Frustrating spins 1 and 5/2 on a singly bridged pair of triangles

Sites 1, 2, 4, 5 have spin s = 1; sites 3, 6 have spin s = 5/2. H = Σ J Sᵢ·Sⱼ over 7 bonds:
J = 2 on 3–4, 4–5
J = 1 on 1–3, 2–3, 5–6
J = x on 1–2, 4–6
As x rises from 0, bound the first point x* at which the ground state's total spin changes.

Bounds are rounded outwards (lower ones down, upper ones up), and the intercepts and slopes of the states' lines are rounded up. Percentages come from the printed bounds.

Write H = A + xB. For x ≤ 0, Lieb–Mattis applies to the sublattices {1,2,4,6} and {3,5}, of spins 3×1 + 5/2 = 11/2 and 5/2 + 1 = 7/2, so S = 2. Let E be the lowest energy with S = 2, and F that of the other 9 sectors. Certified diagonalization (<0.1 s) gives, at x = 0:
S | multiplets | energy ≥ | slope ⟨B⟩ ≤
0 | 19 | −15.609 | 1.774
1 | 51 | −17.422 | 1.933
2 | 70 | −18.392 | 2.949
3 | 74 | −16.809 | 2.573
4 | 66 | −14.438 | 2.223
5 | 50 | −11.336 | 1.787
The 4 sectors left out have energy ≥ −7.528.

Split B into solvable pieces:
  S₁·S₂ ≥ −1×(1 + 1) = −2
  S₄·S₆ ≥ −1×(5/2 + 1) = −3.5
So B ≥ −2 − 3.5 = −5.5. By Weyl, F ≥ −17.422 − 5.5x while E's state at x = 0 gives E ≤ −18.391 + 2.949x, so x* ≥ 0.969/8.449 ≥ 0.114.

E and F are concave, so they lie above their chords and below their states' lines ⟨A⟩ + x⟨B⟩. The spin holds while one of E's lines is under F's chords, and has changed once one of F's lines is under E's chords. A coarse scan first finds the spin changed at x = 1, so start there.
x = 1: E ≥ −16.417 with line −16.727 + 0.311x, and F ≥ −16.749 (S = 1) with line −16.16 − 0.588x.
  −18.391 + 2.949x minus F's chord is −0.969 at 0 and 1.307 at 1, so x* ≥ 1×0.969/2.276 ≥ 0.42.
  −16.16 − 0.588x minus E's chord is 2.232 at 0 and −0.331 at 1, so x* ≤ 1×2.232/2.563 ≤ 0.88.
x = 0.6: E ≥ −16.868 with line −18.002 + 1.891x, and F ≥ −16.698 (S = 1) with line −16.929 + 0.388x.
  [0, 0.6] is safe: at worst, at 0.6, −16.867 < −16.698.
  −18.002 + 1.891x minus F's chord is −0.1694 at 0.6 and 0.638 at 1, so x* ≥ 0.6 + 0.4×0.1694/0.8074 ≥ 0.68.
  −16.16 − 0.588x minus E's chord is 0.3552 at 0.6 and −0.331 at 1, so x* ≤ 0.6 + 0.4×0.3552/0.6862 ≤ 0.81.
x = 0.75: E ≥ −16.624 with line −17.633 + 1.347x, and F ≥ −16.671 (S = 1) with line −16.656 − 0.017x.
  −17.633 + 1.347x minus F's chord is −0.1268 at 0.6 and 0.04825 at 0.75, so x* ≥ 0.6 + 0.15×0.1268/0.17505 ≥ 0.708.
  −16.656 − 0.017x minus E's chord is 0.2018 at 0.6 and −0.04475 at 0.75, so x* ≤ 0.6 + 0.15×0.2018/0.24655 ≤ 0.723.
x = 0.715: E ≥ −16.6734 with line −17.7337 + 1.4831x, and F ≥ −16.671 (S = 1) with line −16.7235 + 0.0735x.
  [0.6, 0.715] is safe: at worst, at 0.715, −16.673 < −16.671.
  −17.7337 + 1.4831x minus F's chord is −0.0022835 at 0.715 and 0.049625 at 0.75, so x* ≥ 0.715 + 0.035×0.0022835/0.0519085 ≥ 0.7165.
  −16.7235 + 0.0735x minus E's chord is 0.0024525 at 0.715 and −0.044375 at 0.75, so x* ≤ 0.715 + 0.035×0.0024525/0.0468275 ≤ 0.7169.

So 0.7165 ≤ x* ≤ 0.7169. The width is 0.056% of the lower end, and Weyl's bound reached 16% of that end. To first order in x, S = 1 would cross at (−17.422 + 18.392)/(2.949 − 1.933) ≈ 0.955. Classical spins start to cant near 0.444. Further diagonalization finds a ground state with S = 1 at x = 0.719, 1 and 1.5; S = 2 at x = 2 and 3; S = 3 at x = 5 and 10.